A rank-one comparison for the transverse-field Ising model on a graph of six sites and seven bonds

Each site has a spin ½ with Pauli matrices X, Y, Z, and a string is a product of these. Enclose the lowest eigenvalue E₀ of
  (a) H = 2Z₁Z₂ + Z₁Z₃ + Z₂Z₃ − Z₂Z₄ − Z₃Z₅ + Z₄Z₅ + 2Z₄Z₆ − 3X₁ − 2X₂ − 2X₃ − 2X₄ − 3X₅ − 3X₆
  (b) H = −2Z₁Z₂ − 2Z₁Z₃ − 2Z₂Z₃ − 2Z₂Z₄ − 2Z₃Z₅ − 2Z₄Z₅ − 2Z₄Z₆ − 5X₁ − 5X₂ − 5X₃ − 5X₄ − 5X₅ − 5X₆
  (c) H = −2Z₁Z₂ − Z₁Z₃ − 2Z₂Z₃ − Z₂Z₄ − Z₃Z₅ − Z₄Z₅ − Z₄Z₆ − 4X₁ − 5X₂ − 4X₃ − 5X₄ − 5X₅ − 5X₆

Bounds, including intermediate ones, are rounded outwards (lower ones down, upper ones up). Percentages come from the rounded numbers as printed.

(a) Write H = T + V, with T the field. Flipping all spins changes neither. In the Z basis and in binary order from all up, with the first spin kept up, V = 5, 1, 5, 1, 1, 5, 5, 9, 3, −1, −1, −5, −1, 3, −1, 3, 1, −3, 1, −3, −7, −3, −3, 1, 3, −1, −1, −5, −5, −1, −5, −1. Adding the two minima gives E₀ ≥ −15 − 7 = −22.

By Perron–Frobenius the ground state is even under that flip, and an even excitation of T's ground state φ reverses at least two X's. In the even sector, T's lowest level is −15 and its next is Δ = 2(2 + 2) = 8 higher, so there T ≥ −7 − 8|φ⟩⟨φ|. With D = V + 9.61, this gives H + 16.61 ≥ D − Δ|φ⟩⟨φ|. As D is positive, the right side is nonnegative just when ⟨φ|D⁻¹|φ⟩ ≤ 1/Δ, and φ weights all configurations equally. Counting equal values of V together, 32⟨φ|D⁻¹|φ⟩ is
  1/2.61 + 4/4.61 + 4/6.61 + 8/8.61 + 6/10.61 + 4/12.61 + 4/14.61 + 1/18.61 ≤ 3.9954 ≤ 32/8,
which proves E₀ ≥ −16.61.

For an upper bound, take these blocks side by side (unnormalized, with Z = 1 on ↑):
  3|↑↑↑⟩ + 4|↑↑↓⟩ + 5|↑↓↑⟩ + 5|↑↓↓⟩ + 5|↓↑↑⟩ + 5|↓↑↓⟩ + 4|↓↓↑⟩ + 3|↓↓↓⟩ on sites 1, 2 and 3, with ⟨X₁⟩ = ⟨X₂⟩ = 14/15, ⟨Z₂⟩ = ⟨Z₃⟩ = 0, ⟨X₃⟩ = 74/75, ⟨Z₁Z₂⟩ = −1/3, ⟨Z₁Z₃⟩ = ⟨Z₂Z₃⟩ = −7/75
  3|↑↑↑⟩ + 4|↑↑↓⟩ + 3|↑↓↑⟩ + 5|↑↓↓⟩ + 5|↓↑↑⟩ + 3|↓↑↓⟩ + 4|↓↓↑⟩ + 3|↓↓↓⟩ on sites 4, 5 and 6, with ⟨X₄⟩ = ⟨X₆⟩ = 54/59, ⟨Z₄⟩ = ⟨Z₅⟩ = 0, ⟨X₅⟩ = 58/59, ⟨Z₄Z₅⟩ = −9/59, ⟨Z₄Z₆⟩ = −23/59
A term's mean is the product of its parts' means in the blocks. This gives ⟨H⟩ = 2·(−1/3) − 7/75 − 7/75 − 9/59 + 2·(−23/59) − 3·(14/15) − 2·(14/15) − 2·(74/75) − 2·(54/59) − 3·(58/59) − 3·(54/59) ≤ −15.9509.

Hence −16.61 ≤ E₀ ≤ −15.9509, a gap of 69% of the trial energy's depth below the lowest level of the field alone (at −15). Numerically (uncertified) E₀ ≈ −16.2492, so the lower bound has 55% of the slack.

(b) Now V = −14, −10, −6, −2, −2, −6, −2, −6, −2, 2, −2, 2, 10, 6, 2, −2, −2, 2, 6, 10, 2, −2, 2, −2, 2, 6, 2, 6, 6, 2, −2, −6. Adding the two minima gives E₀ ≥ −30 − 14 = −44.

In the even sector, T's lowest level is −30 and its next is Δ = 2(5 + 5) = 20 higher, so there T ≥ −10 − 20|φ⟩⟨φ|. With D = V + 21.72, this gives H + 31.72 ≥ D − Δ|φ⟩⟨φ|. Then 32⟨φ|D⁻¹|φ⟩ is
  1/7.72 + 1/11.72 + 4/15.72 + 10/19.72 + 9/23.72 + 5/27.72 + 2/31.72 ≤ 1.5993 ≤ 32/20,
which proves E₀ ≥ −31.72.

For an upper bound, take these blocks side by side:
  3|↑↑↑⟩ + 2|↑↑↓⟩ + 2|↑↓↑⟩ + 2|↑↓↓⟩ + 2|↓↑↑⟩ + 2|↓↑↓⟩ + 2|↓↓↑⟩ + 3|↓↓↓⟩ on sites 1, 2 and 3, with ⟨X₁⟩ = ⟨X₂⟩ = ⟨X₃⟩ = 20/21, ⟨Z₂⟩ = ⟨Z₃⟩ = 0, ⟨Z₁Z₂⟩ = ⟨Z₁Z₃⟩ = ⟨Z₂Z₃⟩ = 5/21
  6|↑↑↑⟩ + 5|↑↑↓⟩ + 5|↑↓↑⟩ + 4|↑↓↓⟩ + 4|↓↑↑⟩ + 5|↓↑↓⟩ + 5|↓↓↑⟩ + 6|↓↓↓⟩ on sites 4, 5 and 6, with ⟨X₄⟩ = 49/51, ⟨Z₄⟩ = ⟨Z₅⟩ = 0, ⟨X₅⟩ = ⟨X₆⟩ = 50/51, ⟨Z₄Z₅⟩ = ⟨Z₄Z₆⟩ = 10/51
This gives ⟨H⟩ = −2·(5/21) − 2·(5/21) − 2·(5/21) − 2·(10/51) − 2·(10/51) − 5·(20/21) − 5·(20/21) − 5·(20/21) − 5·(49/51) − 5·(50/51) − 5·(50/51) ≤ −31.1064.

Hence −31.72 ≤ E₀ ≤ −31.1064, a gap of 55% of the trial energy's depth below the lowest level of the field alone (at −30). Numerically E₀ ≈ −31.6052, so the upper bound has 81% of the slack.

(c) Now V = −9, −7, −5, −3, −3, −5, −3, −5, −1, 1, −1, 1, 5, 3, 1, −1, 1, 3, 5, 7, 3, 1, 3, 1, 1, 3, 1, 3, 3, 1, −1, −3. Adding the two minima gives E₀ ≥ −28 − 9 = −37.

In the even sector, T's lowest level is −28 and its next is Δ = 2(4 + 4) = 16 higher, so there T ≥ −12 − 16|φ⟩⟨φ|. With D = V + 16.95, this gives H + 28.95 ≥ D − Δ|φ⟩⟨φ|. Then 32⟨φ|D⁻¹|φ⟩ is
  1/7.95 + 1/9.95 + 3/11.95 + 4/13.95 + 4/15.95 + 9/17.95 + 7/19.95 + 2/21.95 + 1/23.95 ≤ 2.0000 ≤ 32/16,
which proves E₀ ≥ −28.95.

For an upper bound, take these blocks side by side:
  3|↑↑↑⟩ + 2|↑↑↓⟩ + 2|↑↓↑⟩ + 2|↑↓↓⟩ + 2|↓↑↑⟩ + 2|↓↑↓⟩ + 2|↓↓↑⟩ + 3|↓↓↓⟩ on sites 1, 2 and 3, with ⟨X₁⟩ = ⟨X₂⟩ = ⟨X₃⟩ = 20/21, ⟨Z₂⟩ = ⟨Z₃⟩ = 0, ⟨Z₁Z₂⟩ = ⟨Z₁Z₃⟩ = ⟨Z₂Z₃⟩ = 5/21
  |↑↑↑⟩ + |↑↑↓⟩ + |↑↓↑⟩ + |↑↓↓⟩ + |↓↑↑⟩ + |↓↑↓⟩ + |↓↓↑⟩ + |↓↓↓⟩ on sites 4, 5 and 6, with ⟨X₄⟩ = ⟨X₅⟩ = ⟨X₆⟩ = 1, ⟨Z₄⟩ = ⟨Z₅⟩ = ⟨Z₄Z₅⟩ = ⟨Z₄Z₆⟩ = 0
This gives ⟨H⟩ = −2·(5/21) − 5/21 − 2·(5/21) − 4·(20/21) − 5·(20/21) − 4·(20/21) − 5 − 5 − 5 = −200/7 ≤ −28.5714.

Hence −28.95 ≤ E₀ ≤ −28.5714, a gap of 66% of the trial energy's depth below the lowest level of the field alone (at −28). Numerically E₀ ≈ −28.8050, so the upper bound has 62% of the slack.